A one-dimensional mixture of three Bose gases with contact repulsion

Spinless particles fill an infinite line, with ħ = 1, total density 1 and pair potentials λc δ(x − x′). We bound the ground-state energy per particle, E, at λ = 0.05, 0.1, 1 and 10.

Species | Density | Mass | c with A | c with B | c with C
A (boson) | 0.4 | 1 | 8 | 2 | 2
B (boson) | 0.2 | 5 | 2 | 2 | 1
C (boson) | 0.4 | 0.5 | 2 | 1 | 2

Bounds on E and e(γ) are rounded outwards (lower ones down, upper ones up). Gaps come from the printed numbers.

A Lieb–Liniger gas of density n, inverse mass μ and coupling g has the energy density μn³e(γ)/2, with γ = g/(μn). Here e rises from γ at weak coupling to π²/3, and is enclosed from its integral equation, at the unrounded γ. The lowest state of any symmetry is bosonic, so this is a lower bound for any set of species that share μ and g. Split H into such pieces, where the μ's of those that hold a species add to at most its 1/mass, and the g's of those that hold a pair to at most its λc. The pieces' energies add to a lower bound.

λ | Piece | n | μ | g | γ | e(γ) ≥ | Energy
0.05 | ABC | 1 | 0.13 | 0.05 | 0.385 | 0.29289 | 0.01904
0.05 | AB | 0.6 | 0.07 | 0.05 | 1.19 | 0.72902 | 0.00551
0.05 | AC | 0.8 | 0.26 | 0.05 | 0.240 | 0.19409 | 0.01292
0.05 | A | 0.4 | 0.54 | 0.25 | 1.16 | 0.71387 | 0.01234
So E ≥ 0.0498.
0.1 | ABC | 1 | 0.13 | 0.1 | 0.769 | 0.5206 | 0.03384
0.1 | AB | 0.6 | 0.067 | 0.1 | 2.49 | 1.207 | 0.00873
0.1 | AC | 0.8 | 0.26 | 0.1 | 0.481 | 0.3541 | 0.02357
0.1 | A | 0.4 | 0.543 | 0.5 | 2.30 | 1.150 | 0.01998
So E ≥ 0.0861.
1 | ABC | 1 | 0.2 | 0.76 | 3.80 | 1.542 | 0.1542
1 | AC | 0.8 | 0.71 | 1.24 | 2.18 | 1.112 | 0.2021
1 | A | 0.4 | 0.09 | 6 | 167 | 3.212 | 0.0093
So E ≥ 0.365. Unused coupling: AB 1.24, BB 1.24, BC 0.24.
10 | ABC | 1 | 0.2 | 4.8 | 24.0 | 2.806 | 0.281
10 | AC | 0.8 | 0.8 | 12 | 18.8 | 2.692 | 0.551
10 | C | 0.4 | 1 | 3.2 | 8.00 | 2.146 | 0.069
So E ≥ 0.90. Unused coupling: AA 63.2, AB 15.2, AC 3.2, BB 15.2, BC 5.2.

From above, a group of species shares one Lieb–Liniger wavefunction, with μ averaged over its particles and g over its pairs. Groups that overlap are independent, and add the mean field λc n n′ for each two of their species. Separate domains divide the line; n is then the density inside one, and its energy is weighted by its share.

λ | Group | Domain (share) | n | μ | g | γ | e(γ) ≤ | Energy
0.05 | A | 1 (1) | 0.4 | 1 | 0.4 | 1.00 | 0.6393 | 0.02046
0.05 | B | 1 (1) | 0.2 | 0.2 | 0.1 | 2.50 | 1.212 | 0.00097
0.05 | C | 1 (1) | 0.4 | 2 | 0.1 | 0.125 | 0.1073 | 0.00687
Mean field adds 0.02800, so E ≤ 0.0563.
0.1 | A | 1 (1) | 0.4 | 1 | 0.8 | 2.00 | 1.0504 | 0.03361
0.1 | B | 1 (1) | 0.2 | 0.2 | 0.2 | 5.00 | 1.7690 | 0.00142
0.1 | C | 1 (1) | 0.4 | 2 | 0.2 | 0.250 | 0.20099 | 0.01286
Mean field adds 0.05600, so E ≤ 0.1039.
1 | A | 1 (0.52) | 10/13 | 1 | 8 | 10.4 | 2.339 | 0.2768
1 | B | 2 (0.48) | 5/12 | 0.2 | 2 | 24.0 | 2.807 | 0.0097
1 | C | 2 (0.48) | 5/6 | 2 | 2 | 1.20 | 0.7334 | 0.2037
Mean field adds 0.1667, so E ≤ 0.657.
10 | A | 1 (0.42) | 20/21 | 1 | 80 | 84.0 | 3.139 | 0.569
10 | B | 2 (0.12) | 5/3 | 0.2 | 20 | 60.0 | 3.082 | 0.171
10 | C | 3 (0.46) | 20/23 | 2 | 20 | 11.5 | 2.407 | 0.728
So E ≤ 1.47.

Method | λ = 0.05 | λ = 0.1 | λ = 1 | λ = 10
E ≥, pieces of one species (0.02 s per λ) | 0.0282 | 0.0478 | 0.167 | 0.28
E ≥, pieces of up to two species (0.05 s) | 0.0467 | 0.0807 | 0.340 | 0.80
E ≥, pieces of up to three species (0.08 s) | 0.0498 | 0.0861 | 0.365 | 0.90
E ≤, all independent | 0.0563 | 0.1039 | 0.728 | 5.89
E ≤, one group | 0.0606 | 0.1139 | 0.705 | 1.73
E ≤, all apart | 0.0767 | 0.1382 | 0.671 | 1.47
E ≤, best grouping | 0.0563 | 0.1039 | 0.657 | 1.47
best gap/upper bound | 12% | 17% | 44% | 39%